Lehmann's bounds on three ¹Σ⁺ levels of BeLiHe⁷⁺ (line with spacings R and 3R/2, R = 0.8 bohr)

Two electrons move in the continuum around fixed nuclei: He, Be and Li lie on a line in that order, with spacings R and 3R/2, where R = 0.8. In atomic units Ĥ = h₁ + h₂ + 1/r₁₂, with h = −∇²/2 − 2/r_He − 4/r_Be − 3/r_Li. Energies omit the nuclear repulsion, 8/0.8 + 12/1.2 + 6/2 = 23. The point group is C∞v, of whose rotations about the z axis only multiples of 45° are used to sort the states. In the sector ¹Σ⁺ (totally symmetric), the levels are E₀ ≤ E₁ ≤ …, with each multiplet counted once. Enclose the lowest few together.

Energy bounds are rounded outwards (lower ones and ρ down, upper ones up), and certified gaps are rounded up. Heights above E₀ and their percentages come from the printed bounds.

The states of h below −3.02 are counted by the eigenvalues above 1 of its Birman–Schwinger kernel. Expanding that in 1518 Sturmians, with a bound on the rest, shows that eigenvalue number 16 is at most 0.947, so there are only 15: 7×σ + 3×π + δ. Gaussian orbitals |i⟩ approximate those, and 3×σ + 2×π more allow for correlation. Bounds on their residuals prove h ≥ Σ eᵢ|i⟩⟨i| − 3.02(1 − P), where P projects on all 22. These are the main ones used below, with their radius about the centre of charge, their mean inverse distance from each kind of centre (which shows where they sit) and their e:

orbital | √⟨r²⟩ | ⟨1/r_He⟩ | ⟨1/r_Be⟩ | ⟨1/r_Li⟩ | e
1σ | 0.499 | 1.31 | 3.96 | 0.84 | −13.042
2σ | 1.02 | 0.66 | 1.00 | 2.86 | −8.889
3σ | 1.13 | 2.32 | 1.47 | 0.78 | −7.114
4σ | 1.3 | 0.73 | 1.22 | 1.04 | −4.950
5σ | 1.7 | 0.64 | 0.77 | 0.94 | −3.954
6σ | 2.2 | 0.85 | 0.73 | 0.45 | −3.260

Without repulsion a configuration has its bare energy, the sum of its e. A state with an electron outside P is only known to lie above −13.042 − 3.02 = −16.062, a ceiling on every bound from these orbitals. Bazley's projection restores part of the repulsion: by Cauchy–Schwarz, 1/r₁₂ is at least the operator that is (Q r₁₂ Q)⁻¹ on a set Q of configurations and 0 elsewhere, so that replacement lowers every level.

Alone in Q, a configuration is lifted by 1/⟨r₁₂⟩, which is less than its true ⟨1/r₁₂⟩, while the others stay at their bare energies. The lowest few are:

sector | configuration | bare | ⟨r₁₂⟩ | bare + 1/⟨r₁₂⟩ | ⟨1/r₁₂⟩
¹Σ⁺ | (1σ)² | −13.042 − 13.042 = −26.084 | 0.5537 | −24.28 | 2.47
¹Σ⁺ | 1σ 2σ | −13.042 − 8.889 = −21.931 | 1.189 | −21.09 | 1.03
¹Σ⁺ | 1σ 3σ | −13.042 − 7.114 = −20.156 | 0.9479 | −19.10 | 1.47
¹Σ⁺ | 1σ 4σ | −13.042 − 4.950 = −17.992 | 1.249 | −17.19 | 1.13
¹Σ⁺ | (2σ)² | −8.889 − 8.889 = −17.778 | 0.8224 | −16.56 | 1.77
¹Σ⁺ | 1σ 5σ | −13.042 − 3.954 = −16.996 | 1.764 | −16.43 | 0.776
¹Σ⁺ | 1σ 6σ | −13.042 − 3.260 = −16.302 | 1.985 | −15.80 | 0.701

That projection supplies a ρ ≤ Eₙ. Take the lowest n Ritz functions ψ of K correlated Gaussians, with upper bounds λ and residuals r = (Ĥ − λ)ψ. If their matrix of (Ĥ − x)(Ĥ − ρ) has k negative eigenvalues, then at least k levels lie between x and ρ, so Eₙ₋ₖ > x. That is Lehmann's bound. Even with half its kinetic energy, h is certified to stay above −23. So with T the electrons' kinetic energy and any s > 0, Ĥ + c ≥ (T + s)/2 for c = 46 + s/2. Dividing the product by Ĥ + c gives a weighted bound, in which (ρ + c)μ takes the place of ‖r‖² when x is near λ, for a certified μ ≥ 2⟨r|(T + s)⁻¹|r⟩. For comparison, "one by one" estimates the gap from applying that to single functions from the top down, each taking as its ρ the better of the result for the level above and Bazley's bound on it.

¹Σ⁺ has 10·11/2 (σ⊗σ) + 5·6/2 (π⊗π) + 1·2/2 (δ⊗δ) = 71 configurations. With Q made from the lowest orbitals:

orbitals | size of Q | E₀ ≥ | E₁ ≥ | E₂ ≥ | E₃ ≥
1 | 1 | −24.279 | −21.931 | −20.156 | −17.992
2 | 3 | −24.260 | −21.060 | −20.156 | −17.992
3 | 6 | −24.208 | −21.053 | −19.016 | −17.992
5 | 7 | −24.199 | −21.053 | −19.016 | −17.992
8 | 13 | −24.157 | −21.036 | −19.010 | −17.136
15 | 35 | −24.136 | −21.009 | −18.966 | −17.128
18 | 47 | −24.097 | −20.997 | −18.961 | −17.066
22 | 71 | −23.982 | −20.980 | −18.859 | −17.040

Take n = 3, ρ = −17.04, s = 10 and c = 51. In brackets is each Ritz value's gap to its weighted lower bound, with both rounded outwards:

K | λ₀ | λ₁ | λ₂ | seconds
12 | −23.637 (1.600) | −20.697 (4.201) | −18.496 (5.390) | 0.2
24 | −23.729 (0.460) | −20.874 (0.921) | −18.681 (2.091) | 0.3
48 | −23.762 (0.067) | −20.923 (0.171) | −18.729 (0.604) | 1
96 | −23.767 (0.011) | −20.931 (0.033) | −18.742 (0.072) | 3.4
192 | −23.76810 (0.00101) | −20.9325 (0.0032) | −18.7442 (0.0085) | 12
384 | −23.76816 (0.00013) | −20.93267 (0.00032) | −18.74445 (0.00088) | 48

At K = 384, the certified gaps compare with the estimates from the matrix's diagonal alone:

level | ‖r‖²/(ρ − λ) | unweighted gap | μ(ρ + c)/(ρ − λ) | weighted gap | one by one
E₀ | 2.12/6.72816 ≈ 0.32 | 0.33 | 2.28×10⁻⁵·33.96/6.72816 ≈ 0.00012 | 0.00013 | 0.00024
E₁ | 2.04/3.89267 ≈ 0.52 | 0.53 | 3.51×10⁻⁵·33.96/3.89267 ≈ 0.00031 | 0.00032 | 0.00052
E₂ | 1.65/1.70445 ≈ 0.97 | 0.97 | 4.37×10⁻⁵·33.96/1.70445 ≈ 0.00087 | 0.00088 | 0.00087

level | leading configurations (uncertified) | best enclosure | height above E₀
E₀ | (1σ)² 97% | [−23.76829, −23.76816] | —
E₁ | 1σ 2σ 98% | [−20.93299, −20.93267] | [2.83517, 2.83562] (±0.0079%)
E₂ | 1σ 3σ 97% | [−18.74533, −18.74445] | [5.02283, 5.02384] (±0.010%)